Classical Heisenberg spins on the square lattice of alternating rows, with J₁, J₁′ and J₁″

The infinite square lattice of alternating rows consists of the integer points (x, y), of type A for even y and B for odd y, with metric R² = x² + y². Each site has a classical unit vector S in three dimensions, and H = Σ J Sᵢ·Sⱼ, counting each pair once, with couplings labelled by symmetry class.

class | R² | example | pairs per site
1 | 1 | (0,0) to (0,1), A–B | 1
1′ | 1 | (0,0) to (1,0), A–A | 1/2
1″ | 1 | (0,1) to (1,1), B–B | 1/2

Bound the ground-state energy per site, E₀, for (J₁, J₁′, J₁″) = (−12, −11, 6), (2, 2, −1), (3, 1, −2) and (12, −12, 11).

Decimal bounds are rounded outwards (lower ones down, upper ones up). Gaps come from the printed bounds.

The Luttinger–Tisza method relaxes |S| = 1 on every site to ⟨|S|²⟩ = 1 on average. The energy is then a quadratic form in Fourier modes, so E₀ ≥ min λ(k), where λ is the lowest eigenvalue of Λ = ½ Σ J e^(ik·r), summed over the separations r from one sublattice to another. Here k·r = ux + vy, and the sublattices are those of (0,0) and (0,1). The nonzero upper entries are
Λ₁₁ = J₁′ cos u
Λ₁₂ = J₁ cos v
Λ₂₂ = J₁″ cos u

Symmetric points of the zone, with some exact eigenvalues, are:
k₁ = (0°, 0°)
k₂ = (0°, 90°): J₁′, J₁″
k₃ = (180°, 0°)
k₄ = (180°, 90°): −J₁″, −J₁′

For (−12, −11, 6), in terms of each class's mean C = ⟨Sᵢ·Sⱼ⟩, the energy per site is E = −12C₁ − (11/2)C₁′ + 3C₁″ ≥ −41/2.
In floating point, λ = −17.2054, −11, −12.2054, −6 at the symmetric points. The least found is −17.2054, at k₁. A grid of N steps along each reciprocal period misses at most B(2π/N)²/8, where B sums bounds on Λ's second derivatives in those phases. With B = 14, the grids N = 8, 64, 8192 (refined only where needed, in interval arithmetic) each have the least λ = −17.2054, and so prove E₀ ≥ −18.3, −17.223, −17.2055, in 0.1 s. The eigenvector at (0°, 0°) would need |S|² = (1.58, 0.42) on the sublattices.
Lyons and Kaplan fix ⟨|S|²⟩ on each type of site, so a shift of Λ’s diagonal that sums to zero costs unit spins nothing. Adding 223/50 on A and −223/50 on B lifts the least λ to −15.1624, at k₃. With B = 14, the grid N = 8192 has the least λ = −15.1624, and so proves E₀ ≥ −15.1625.
Collinear spins at azimuth k·r + φ on the site at r (one φ for each sublattice), with k = (0°, 0°), φ = (0°, 0°), all at polar angle 90° (as whenever none is given), have C = (1, 1, 1) and E = −29/2. Coplanar spins with k = (180°, 0°), φ = (180°, 180°) and polar angles (16.5°, 46.5°) have C = (0.86603, 0.83867, −0.05234) and E ≤ −15.1620. So −15.1625 ≤ E₀ ≤ −15.1620. Relative to the size of the upper bound, the gaps were 35% (bonds), 13% (Luttinger–Tisza) and 0.0033% (Lyons–Kaplan).

For (2, 2, −1), E = 2C₁ + C₁′ − (1/2)C₁″ ≥ −7/2.
Here λ = −2, −1, −3, −2 at the symmetric points. The least found is −3, at k₃. With B = 5/2, the grids N = 8, 64, 8192 each have the least λ = −3, and so prove E₀ ≥ −3.20, −3.0031, −3.0001. The eigenvector at (180°, 0°) would need |S|² = (8/5, 2/5) on the sublattices.
Adding 20/23 on A and −20/23 on B lifts the least λ to −2.6008, at k₁. With B = 5/2, the grid N = 8192 has the least λ = −2.60078, and so proves E₀ ≥ −2.6008. The eigenvector at (0°, 0°) would need |S|² = (0.24, 1.76) on the sublattices.
Collinear spins with k = (180°, 0°), φ = (0°, 180°) have C = (−1, −1, −1) and E = −5/2. Coplanar spins with k = (180°, 0°), φ = (0°, 180°) and polar angles (75°, 135°) have C = (−0.8660, −0.8660, 0) and E ≤ −2.5980. So −2.6008 ≤ E₀ ≤ −2.5980. The gaps were 35% (bonds), 15% (Luttinger–Tisza) and 0.11% (Lyons–Kaplan).

For (3, 1, −2), E = 3C₁ + (1/2)C₁′ − C₁″ ≥ −9/2.
Here λ = −3.8541, −2, −2.8541, −1 at the symmetric points. The least found is −3.8541, at k₁. With B = 11/4, the grids N = 8, 64, 8192 each have the least λ = −3.8541, and so prove E₀ ≥ −4.07, −3.8575, −3.8542. The eigenvector at (0°, 0°) would need |S|² = (0.55, 1.45) on the sublattices.
Adding −117/100 on A and 117/100 on B lifts the least λ to −3.5181, at k₁. With B = 11/4, the grid N = 8192 has the least λ = −3.518095, and so proves E₀ ≥ −3.5181.
Collinear spins with k = (0°, 0°), φ = (0°, 180°) have C = (−1, 1, 1) and E = −7/2. Nearly coplanar spins with periods (2,0), (0,2), pointing along [−999,1555,−764] at (0,0); [112,1833,793] at (1,0); [744,−1826,333] at (0,1); [245,−1951,−365] at (1,1), have C = (−0.95945, 0.53308, 0.90600) and E ≤ −3.5178. So −3.5181 ≤ E₀ ≤ −3.5178. The gaps were 28% (bonds), 9.6% (Luttinger–Tisza) and 0.0085% (Lyons–Kaplan, at the level of rounding).

For (12, −12, 11), E = 12C₁ − 6C₁′ + (11/2)C₁″ ≥ −47/2.
Here λ = −17.1208, −12, −16.1208, −11 at the symmetric points. The least found is −17.1208, at k₁. With B = 15, the grids N = 8, 64, 8192 each have the least λ = −17.12077, and so prove E₀ ≥ −18.3, −17.139, −17.1208. The eigenvector at (0°, 0°) would need |S|² = (1.69, 0.31) on the sublattices.
Adding 13/18 on A and −13/18 on B lifts the least λ to −16.6295, at k₁. With B = 15, the grid N = 8192 has the least λ = −16.62949, and so proves E₀ ≥ −16.6295.
Collinear spins with k = (0°, 0°), φ = (0°, 180°) have C = (−1, 1, 1) and E = −25/2. Coplanar spins with k = (180°, 0°), φ = (180°, 0°) and polar angles (158.2°, 65.5°) have C = (−0.72297, 0.72417, −0.65606) and E ≤ −16.6289. So −16.6295 ≤ E₀ ≤ −16.6289. The gaps were 41% (bonds), 3.0% (Luttinger–Tisza) and 0.0036% (Lyons–Kaplan).